Certifying the spin gap of a C₁₂H₁₀ non-Kekulé diradical with one square and one pentagon in the Hubbard model

The molecule is C₁₂H₁₀, with the SMILES [CH2]C(=C)C([CH2])=C1C=C2C=CC2=C1. Its 12 carbons, numbered in that order, have one π orbital each, and the 13 bonds are 1–2–3, 4–5, 6–7–…–12, 2–4, 4–6, 6–12 and 8–11. The Hamiltonian is H = −t Σ hᵢⱼ + U Σ nᵢ↑nᵢ↓, where hᵢⱼ = Σσ (c†ᵢσ cⱼσ + h.c.) hops along a bond. Here t = 1 and U = 2, so energies are in units of t.

For 12 π electrons in this finite lattice model, E(S) is the lowest energy with total spin S. Which spin lies lowest, and by how much?

Bounds are rounded outwards (lower ones down, upper ones up). Gaps and ratios come from the rounded numbers.

The Hückel levels are −2.452, −2, −1.331, −0.802, −0.709, 0 (twice), 0.555, 0.772, 1.542, 2.177 and 2.247, so 12 free electrons leave an open shell, with two in the two orbitals at 0. That level is spanned by |1⟩ − |3⟩ and |5⟩ − |6⟩ + |8⟩ − |9⟩ − |10⟩ + |11⟩, which share no atom. The odd ring on atoms 6, 7, 8, 11 and 12 puts the graph outside Lieb's theorem. The table has the first four of the seven possible spins.

S | multiplets | free electrons | E(S) ≤ (Lanczos vector)
0 | 226,512 | −14.59 | −9.8221
1 | 382,239 | −14.59 | −9.7980
2 | 196,625 | −13.32 | −8.8995
3 | 44,044 | −11.75 | −8.0211

The trial states suggest Δ = E(1) − E(0) ≈ 0.0241, but a positive lower bound on Δ needs a lower bound on E(1) above −9.8221. We minimize ⟨H⟩ over moments for which ⟨A†B⟩ is a positive semidefinite matrix, and verify the dual solution in interval arithmetic. The sector enters as ⟨A†Z⟩ = 0 for Z = Σnᵢ − 12 and the total Sᶻ − S and S⁺, which annihilate a multiplet's top state. Moments are averaged over the four permutations of the atoms that preserve H. Rung 0 draws A and B from 1, cᵢσ, nᵢ, nᵢ↑nᵢ↓, cᵢ↑cᵢ↓ and the spins Sᵢ, and each later rung adds a family, all together with adjoints, spin-rotated images and i ↔ j.

rung | added | moments | seconds | E(0) ≥ | E(1) ≥ | Δ ≥ | Δ ≤
0 | – | 257 and 467 | 0.5 | −14.5563 | −14.5563 | −4.7342 | 4.7583
1 | nᵢ↓cᵢ↑ on the 12 atoms | 358 and 669 | 0.7 | −10.6144 | −10.3751 | −0.5530 | 0.8164
2 | Sᶻᵢcⱼ↑ + S⁻ᵢcⱼ↓ on the 13 bonds | 742 and 1469 | 3.4 | −10.1668 | −10.0535 | −0.2314 | 0.3688
3 | Sᶻᵢcₖ↑ + S⁻ᵢcₖ↓ on the 17 pairs i, k two bonds apart | 1561 and 3287 | 23 | −10.0074 | −9.9537 | −0.1316 | 0.2094
4 | c†ᵢσ cⱼσ′ and cᵢσ cⱼσ′ on the 13 bonds | 1940 and 4268 | 48 | −10.0058 | −9.9500 | −0.1279 | 0.2078

No rung proves Δ > 0: the last leaves 0.1520 between the bounds on E(1), which is 6.3 times the expected gap. The differences of each rung's two lower bounds, 0.2393, 0.1133, 0.0537 and 0.0558 from rung 1 on, are only estimates. At rung 2, a rotation-invariant mixture with only ⟨S²⟩ ≥ 2 has 742 moments and gives E(1) ≥ −10.1705, a loss of 0.1170. Keeping Sᶻ = 1 but dropping the condition on S⁺ gives −10.0573, a loss of 0.0038.

Some uncertified moments at rung 4, beside the symmetry-averaged trial states', are:

moment | S = 0, optimum | S = 0, trial | S = 1, optimum | S = 1, trial
⟨Sᶻ₁⟩ | 0.000 | 0.000 | 0.283 | 0.282
⟨Sᶻ₂⟩ | 0.000 | 0.000 | −0.059 | −0.060
⟨Sᶻ₄⟩ | 0.000 | 0.000 | −0.008 | −0.024
⟨Sᶻ₅⟩ | 0.000 | 0.000 | 0.104 | 0.110
⟨Sᶻ₆⟩ | 0.000 | 0.000 | 0.093 | 0.127
⟨Sᶻ₇⟩ | 0.000 | 0.000 | −0.012 | −0.048
⟨Sᶻ₈⟩ | 0.000 | 0.000 | 0.090 | 0.113
⟨Sᶻ₉⟩ | 0.000 | 0.000 | 0.074 | 0.076
⟨h₁₂⟩ | 1.205 | 1.208 | 1.205 | 1.218
⟨h₂₄⟩ | 0.730 | 0.717 | 0.715 | 0.678
⟨h₄₅⟩ | 1.405 | 1.424 | 1.414 | 1.468
⟨h₄₆⟩ | 0.893 | 0.869 | 0.878 | 0.846
⟨h₆₇⟩ | 1.014 | 1.009 | 1.022 | 1.021
⟨h₇₈⟩ | 1.288 | 1.323 | 1.280 | 1.312
⟨h₈₉⟩ | 0.858 | 0.813 | 0.848 | 0.815
⟨h₈,₁₁⟩ | 0.639 | 0.627 | 0.645 | 0.630
electrons per orbital at −0.709 | 1.857 | 1.853 | 1.846 | 1.869
electrons per orbital at 0.000 | 0.980 | 1.001 | 0.990 | 1.000
electrons per orbital at 0.555 | 0.178 | 0.120 | 0.173 | 0.120
electrons per orbital at 0.772 | 0.132 | 0.137 | 0.136 | 0.122

For other values of U the first rungs give these lower bounds on Δ.

U | E(0) ≤ | E(1) ≤ | difference | rung 1 | rung 2
1 | −11.976 | −11.968 | 0.008 | −0.181 | −0.083
4 | −6.774 | −6.730 | 0.044 | −1.117 | −0.469
8 | −3.883 | −3.874 | 0.009 | −1.228 | −0.502
16 | −2.034 | −2.049 | −0.015 | −0.826 | −0.306